Bound states of a tree with six attractive vertices and two leads

The wires are AB, CF, FG, IJ, JK, JL, KM of length 1; AC, BD, BE, FH, GI, LN of length 2. Half-infinite leads start at E and I. A continuous ψ has the energy ∫ψ′² + Σαψ(vertex)², with α = −1 at K; α = −1/2 at B, C, I, J and M; α = 0 at D and F; α = 1 at E, G, L and N; α = 2 at H; α = 3 at A. Count the levels λ = −κ² below the continuum, and bound them.

Bounds on λ and κ are rounded outwards (lower ones down, upper ones up), and for the supersolution κ coth κℓ is rounded down and κ/sinh κℓ up. Percentages come from the printed bounds, and are rounded up.

For given vertex values, named after the vertices, the least energy is approached with ψ linear on the wires and nearly constant on the leads:

9A²/2 + 3B²/2 + C² + D²/2 + 3E²/2 + 5F²/2 + 5G²/2 + 5H²/2 + I² + 5J²/2 + K² + 5L²/2 + M²/2 + 3N²/2 − 2AB − AC − BD − BE − 2CF − 2FG − FH − GI − 2IJ − 2JK − 2JL − 2KM − LN
= (1/2)(D − B)² + (3/2)(E − B/3)² + (5/6)(B − 6A/5)² + (33/10)(A − 5C/33)² + (61/66)(C − 66F/61)² + (5/2)(H − F/5)² + (402/305)(F − 305G/402)² + (350/201)(G − 201I/700)² + (1199/1400)(I − 1400J/1199)² + (1/2)(M − 2K)² − (K + J)² + (5593/2398)(J − 2398L/5593)² + (23169/11186)(L − 5593N/23169)² + (31957/23169)N².

With one negative square, there is exactly one negative level.

Cutting every wire at its midpoint lowers all levels, and forcing ψ = 0 at a vertex's neighbours raises the lowest. Either way, each attractive vertex is left at the centre of a star, whose κ solves one equation.

vertex | cut star | pinned star
B | κ[tanh(κ/2) + 2 tanh(κ)] = 1/2, κ ≤ 0.461 | unbound: Σ1/ℓ = 2 ≥ 1/2
C | κ[tanh(κ/2) + tanh(κ)] = 1/2, κ ≤ 0.602 | unbound: Σ1/ℓ = 3/2 ≥ 1/2
I | κ[1 + tanh(κ/2) + tanh(κ)] = 1/2, κ ≤ 0.336 | unbound: Σ1/ℓ = 3/2 ≥ 1/2
J | κ[3 tanh(κ/2)] = 1/2, κ ≤ 0.586 | unbound: Σ1/ℓ = 3 ≥ 1/2
K | κ[2 tanh(κ/2)] = 1, κ ≤ 1.044 | unbound: Σ1/ℓ = 2 ≥ 1
M | κ[tanh(κ/2)] = 1/2, κ ≤ 1.044 | unbound: Σ1/ℓ = 1 ≥ 1/2

So λ₁ ≥ −1.09. No pinned star binds, though the network does.

For given vertex values, the least energy plus κ²∫ψ² is a quadratic form. Its matrix Q has the diagonal α + κ×(leads) + Σκ coth κℓ and the off-diagonals −κ/sinh κℓ. At κ = 0.83, (κ coth κℓ, κ/sinh κℓ) is (1.219, 0.894) for ℓ = 1; (0.892, 0.328) for ℓ = 2. Rounded down and applied to (1, 1, 1, 1, 1, 1, 1, 1, 6, 16, 45, 5, 56, 1), Q gives

A: 5.111×1 − 0.894×1 − 0.328×1 = 3.889
B: 2.503×1 − 0.894×1 − 0.328×(1 + 1) = 0.953
C: 1.611×1 − 0.328×1 − 0.894×1 = 0.389
D: 0.892×1 − 0.328×1 = 0.564
E: 2.722×1 − 0.328×1 = 2.394
F: 3.330×1 − 0.894×(1 + 1) − 0.328×1 = 1.214
G: 3.111×1 − 0.894×1 − 0.328×6 = 0.249
H: 2.892×1 − 0.328×1 = 2.564
I: 2.441×6 − 0.328×1 − 0.894×16 = 0.014
J: 3.157×16 − 0.894×(6 + 45 + 5) = 0.448
K: 1.438×45 − 0.894×(16 + 56) = 0.342
L: 3.111×5 − 0.894×16 − 0.328×1 = 0.923
M: 0.719×56 − 0.894×45 = 0.034
N: 1.892×1 − 0.328×5 = 0.252

Such a positive vector with no negative row (a supersolution) makes Q positive semidefinite, so λ₁ ≥ −0.6889. In general Q has one negative pivot for each level below −κ². Take the pivots from A to N.

At κ = 0.824 they are 5.10, 2.33, 1.58, 0.841, 2.66, 2.81, 2.82, 2.84, 2.39, 2.81, 1.15, 2.75, 0.0011, 1.23, and at 0.823 the negative one is M's −0.00067, so −0.6790 ≤ λ₁ ≤ −0.6773.

Against that upper bound, κ² of the deepest cut star overstates the binding energy by at most 61%, and the supersolution, with κ set just above the numerical ground state's, overstates it by at most 1.8%.

With R the inverse of the zero-energy form's matrix, changing one α by −1/Rᵥᵥ makes that form singular, and a level passes through zero.

vertex | α | Rᵥᵥ | the count becomes
A | 3 | 0.35955 | 2 for α < about 0.219
B | −1/2 | 1.718 | 2 for α < about −1.08
C | −1/2 | 2.462 | 2 for α < about −0.906
D | 0 | 3.718 | 2 for α < about −0.269
E | 1 | 0.8575 | 2 for α < about −0.166
F | 0 | 1.179 | 2 for α < about −0.848
G | 1 | 0.7296 | 2 for α < about −0.371
H | 2 | 0.44715 | 2 for α < about −0.236
I | −1/2 | 1.884 | 2 for α < about −1.03
J | −1/2 | 0.5253 | 2 for α < about −2.40
K | −1 | −0.4747 | 0 for α ≥ about 1.11
L | 1 | 0.5250 | 2 for α < about −0.905
M | −1/2 | 0.1011 | 2 for α < about −10.4
N | 1 | 0.7250 | 2 for α < about −0.379